Eight impenetrable particles of unequal masses

Point particles of masses 2, 4, 2, 2, 4, 6, 1 and 6 keep that order in a hard box of length 1. H = −Σ(1/mᵢ)∂ᵢ², and ψ vanishes at every contact, so this is a billiard in an 8-simplex. Bound its ground energy E, in units of π².

Bounds are rounded outwards (lower ones down, upper ones up). Percentages come from the printed bounds.

Equal masses m are free fermions with E = 204/m, and adding mass lowers E, so 34 ≤ E ≤ 204.

Let s₀, …, s₈ be the gaps. Their product φ is positive, and its local energy Hφ/φ, whose minimum is a lower bound (Barta), is 1/(s₀s₁) + 1/(2s₁s₂) + 1/(s₂s₃) + 1/(s₃s₄) + 1/(2s₄s₅) + 1/(3s₅s₆) + 2/(s₆s₇) + 1/(3s₇s₈). Apply AM–GM with the weights (7, 3, 5, 5, 4, 2, 8, 4)/38. The resulting monomial is least at s = (7, 10, 8, 10, 9, 6, 10, 12, 4)/76, so π²E ≥ 8×38³/(4⁴·6⁶·7⁷·8¹⁶·9⁹·10⁴⁰·12¹⁷·14⁷·16⁴·24⁴)^(1/38), or E ≥ 48.01.

Dropping the kinetic energy of every (k + 1)-th particle turns it into a wall that may stand anywhere. A block between walls costs e/length², and by Hölder the blocks together cost at least (Σ∛e)³. Unequal blocks are triangles and tetrahedra, certified by finite elements. Their e and all cube roots are rounded down.

k | frozen particles | blocks' masses and e | cost
1 | 1, 3, 5, 7 | (4) 1/4; (2) 1/2; (6) 1/6; (6) 1/6 | (0.629 + 0.793 + 0.550 + 0.550)³ ≥ 16.04
1 | 2, 4, 6, 8 | (2) 1/2; (2) 1/2; (4) 1/4; (1) 1 | (0.793 + 0.793 + 0.629 + 1)³ ≥ 33.23
2 | 1, 4, 7 | (4, 2) 1.821; (4, 6) 1.031; (6) 1/6 | (1.221 + 1.010 + 0.550)³ ≥ 21.50
2 | 2, 5, 8 | (2) 1/2; (2, 2) 5/2; (6, 1) 2.475 | (0.793 + 1.357 + 1.352)³ ≥ 42.94
2 | 3, 6 | (2, 4) 1.821; (2, 4) 1.821; (1, 6) 2.475 | (1.221 + 1.221 + 1.352)³ ≥ 54.61
3 | 1, 5 | (4, 2, 2) 5.629; (6, 1, 6) 4.941 | (1.778 + 1.703)³ ≥ 42.18
3 | 2, 6 | (2) 1/2; (2, 2, 4) 5.629; (1, 6) 2.475 | (0.793 + 1.778 + 1.352)³ ≥ 60.37
3 | 3, 7 | (2, 4) 1.821; (2, 4, 6) 4.058; (6) 1/6 | (1.221 + 1.595 + 0.550)³ ≥ 38.13
3 | 4, 8 | (2, 4, 2) 5.861; (4, 6, 1) 5.857 | (1.802 + 1.802)³ ≥ 46.81

Each particle moves in k of its k + 1 rows, so E ≥ 16.04 + 33.23 ≥ 49.27, E ≥ (21.50 + 42.94 + 54.61)/2 ≥ 59.52 and E ≥ (42.18 + 60.37 + 38.13 + 46.81)/3 ≥ 62.49. From above, try Πsᵃ, with a power a for each gap.

gap | adjacent Σ1/m | a | Σ(1/m)/(2a − 1) | mean s
s₀ | 1/2 | 5/4 | 1/3 | 3.5/35.5 = 0.099
s₁ | 1/2 + 1/4 = 3/4 | 3/2 | 3/8 | 4/35.5 = 0.113
s₂ | 1/4 + 1/2 = 3/4 | 3/2 | 3/8 | 4/35.5 = 0.113
s₃ | 1/2 + 1/2 = 1 | 7/4 | 2/5 | 4.5/35.5 = 0.127
s₄ | 1/2 + 1/4 = 3/4 | 3/2 | 3/8 | 4/35.5 = 0.113
s₅ | 1/4 + 1/6 = 5/12 | 5/4 | 5/18 | 3.5/35.5 = 0.099
s₆ | 1/6 + 1 = 7/6 | 7/4 | 7/15 | 4.5/35.5 = 0.127
s₇ | 1 + 1/6 = 7/6 | 7/4 | 7/15 | 4.5/35.5 = 0.127
s₈ | 1/6 | 1 | 1/6 | 3/35.5 = 0.085

With Σ(2a + 1) = 35.5 and the fourth column's sum, Dirichlet's integral gives π²E ≤ 34.5×33.5×(233/72)/4. A polynomial factor improves on it:

degree | terms | E ≤ | excess over 62.49 | time
0 | 1 | 94.74 | 52% | 7 ms
1 | 9 | 93.72 | 50% | 7 ms
2 | 45 | 86.05 | 38% | 10 ms
3 | 165 | 84.27 | 35% | 50 ms

So 62.49 ≤ E ≤ 84.27, where the lower bound is that of k = 3. The last trial state has the mean gaps (0.099, 0.114, 0.115, 0.128, 0.115, 0.095, 0.131, 0.131, 0.072).